A particle in a polyiamond of 42 triangles

·· ·· ·· ·· ·· ·· ·· ▲A ·· ·· ··
·· ·· ▲B ▼C ▲D ▼E ▲F ▼G ▲H ·· ··
·· ▲I ▼J ▲K ▼L ▲M ▼N ▲O ▼P ▲Q ··
▲R ▼S ▲T ▼U ▲V ▼W ▲X ▼Y ▲Z ▼a ▲b
▼c ▲d ▼e ▲f ▼g ▲h ▼i ▲j ▼k ▲l ··
·· ▼m ▲n ▼o ▲p ·· ·· ·· ·· ·· ··

These equilateral triangles of side 1 are joined along their common edges. Bound the lowest eigenvalue λ₁ of the continuum −∇² with hard walls. Where is the particle?

Bounds are rounded outwards (lower ones down, upper ones up), and the tabulated levels μ are rounded down. Gaps come from the printed bounds.

The area is 21√3/2, so Faber–Krahn gives λ₁ ≥ 0.9990. Along the three lattice directions, chord lengths ℓ are at most (6, 6, 4) in V and W; (6, 5, 4) in M, N, T, U, f and g; (5, 5, 4) in K, L and e. Each chord costs at least π²/ℓ², |∇ψ|² is 2/3 of the three squared derivatives' sum, and no triangle, listed or not, has a smaller Σ1/ℓ² than the first, so λ₁ ≥ (2π²/3)(1/36 + 1/36 + 1/16) ≥ 0.7767.

Crouzeix–Raviart functions are linear on each triangle and match only at edge midpoints. Their lowest level μ obeys μu = 16u − 4s, where s sums u over the other edges of an edge's two triangles. By Collatz–Wielandt, the largest s/u for any positive u on the 53 inner edges bounds μ from below:

edge | u | s | s/u ≤
AG | 16 | 37 + 22 = 59 | 3.688
BC | 17 | 29 + 31 = 60 | 3.530
BJ | 29 | 17 + 32 + 59 = 108 | 3.725
CD | 31 | 17 + 35 + 62 = 114 | 3.678
DE | 35 | 31 + 62 + 36 = 129 | 3.686
DL | 62 | 31 + 35 + 78 + 86 = 230 | 3.710
EF | 36 | 35 + 37 + 62 = 134 | 3.723
FG | 37 | 16 + 36 + 62 + 22 = 136 | 3.676
FN | 62 | 36 + 37 + 85 + 73 = 231 | 3.726
GH | 22 | 16 + 37 + 28 = 81 | 3.682
HP | 28 | 22 + 54 + 28 = 104 | 3.715
IJ | 32 | 29 + 29 + 59 = 117 | 3.657
IS | 29 | 32 + 25 + 51 = 108 | 3.725
JK | 59 | 29 + 32 + 78 + 81 = 220 | 3.729
KL | 78 | 62 + 59 + 81 + 86 = 288 | 3.693
KU | 81 | 59 + 78 + 75 + 88 = 300 | 3.704
LM | 86 | 62 + 78 + 85 + 95 = 320 | 3.721
MN | 85 | 62 + 86 + 95 + 73 = 316 | 3.718
MW | 95 | 86 + 85 + 94 + 89 = 354 | 3.727
NO | 73 | 62 + 85 + 54 + 71 = 272 | 3.727
OP | 54 | 28 + 73 + 71 + 28 = 200 | 3.704
OY | 71 | 73 + 54 + 77 + 60 = 264 | 3.719
PQ | 28 | 28 + 54 + 22 = 104 | 3.715
Qa | 22 | 28 + 37 + 16 = 81 | 3.682
RS | 25 | 29 + 13 + 51 = 93 | 3.720
Rc | 13 | 25 + 20 = 45 | 3.462
ST | 51 | 29 + 25 + 75 + 59 = 188 | 3.687
TU | 75 | 81 + 51 + 59 + 88 = 279 | 3.720
Te | 59 | 51 + 75 + 41 + 53 = 220 | 3.729
UV | 88 | 81 + 75 + 94 + 77 = 327 | 3.716
VW | 94 | 95 + 88 + 77 + 89 = 349 | 3.713
Vg | 77 | 88 + 94 + 58 + 47 = 287 | 3.728
WX | 89 | 95 + 94 + 77 + 65 = 331 | 3.720
XY | 77 | 71 + 89 + 65 + 60 = 285 | 3.702
Xi | 65 | 89 + 77 + 40 + 35 = 241 | 3.708
YZ | 60 | 71 + 77 + 37 + 38 = 223 | 3.717
Za | 37 | 22 + 60 + 38 + 16 = 136 | 3.676
Zk | 38 | 60 + 37 + 25 + 17 = 139 | 3.658
ab | 16 | 22 + 37 = 59 | 3.688
cd | 20 | 13 + 41 + 20 = 74 | 3.700
de | 41 | 59 + 20 + 20 + 53 = 152 | 3.708
dm | 20 | 20 + 41 + 11 = 72 | 3.600
ef | 53 | 59 + 41 + 58 + 39 = 197 | 3.717
fg | 58 | 77 + 53 + 39 + 47 = 216 | 3.725
fo | 39 | 53 + 58 + 18 + 16 = 145 | 3.718
gh | 47 | 77 + 58 + 40 = 175 | 3.724
hi | 40 | 65 + 47 + 35 = 147 | 3.675
ij | 35 | 65 + 40 + 25 = 130 | 3.715
jk | 25 | 38 + 35 + 17 = 90 | 3.600
kl | 17 | 38 + 25 = 63 | 3.706
mn | 11 | 20 + 18 = 38 | 3.455
no | 18 | 39 + 11 + 16 = 66 | 3.667
op | 16 | 39 + 18 = 57 | 3.563

So μ ≥ 16 − 4×220/59 = 64/59, from JK and Te. Liu's bound 1/λ₁ ≤ 1/μ + (0.1893h)² allows for what such functions miss on triangles of side h. With h = 1 it gives λ₁ ≥ 1.044. From above, take a continuous piecewise linear ψ with these values on the lattice with h = 1/2, where dots lie on the wall:

                                 ·
                               ·   ·
             ·   ·   ·   ·   ·   2   ·
           ·   4   6   7   7   6   4   ·
         ·   6  10  12  13  12   9   5   ·
       ·   6  12  16  17  17  14  10   5   ·
     ·   6  12  16  19  19  17  14   9   4   ·
   ·   5  10  14  17  18  17  15  10   5   2   ·
 ·   3   7  11  14  14  14  12  10   6   ·   ·   ·
   ·   4   7   9   9   8   7   6   4   2   ·
     ·   3   5   5   ·   ·   ·   ·   ·   ·   ·
       ·   2   2   1   ·
         ·   ·   ·   ·   ·

With Σψ² = 7068 and Σψψ′ = 19560 over neighbouring pairs, λ₁ ≤ 32(21204 − 19560)/(21204 + 19560) ≤ 1.291. On finer meshes, the same two methods give:

h | edges | μ | lower | upper | gap/upper | time
1/2 | 232 | 1.2029 | 1.190 | 1.280 | 7.0% | 10 ms
1/4 | 968 | 1.221 | 1.217 | 1.249 | 2.6% | 20 ms
1/8 | 3952 | 1.228 | 1.227 | 1.239 | 0.97% | 60 ms
1/16 | 15968 | 1.23084 | 1.2306 | 1.2350 | 0.36% | 0.7 s (also bounding λ₂ to λ₅)

Given λ₂ ≥ 2.43 from the last mesh, Lehmann–Goerisch with 2281 quartic functions narrows this to 1.232741 ≤ λ₁ ≤ 1.232760.

From the largest down, the probabilities in the best trial state, and in brackets those of the Crouzeix–Raviart eigenvector at h = 1 (both uncertified), are W 9.2% (8.9%), M 8.6% (8.2%), V 7.9% (7.8%), U 7.1% (6.8%), L 6.3% (5.9%), X 6.2% (6.1%), K 5.9% (5.4%), N 5.8% (5.7%), Y 4.8% (4.9%), O 4.6% (4.5%), T 3.9% (3.9%), g 3.6% (4.0%) and the other 30 together 26.1% (27.9%).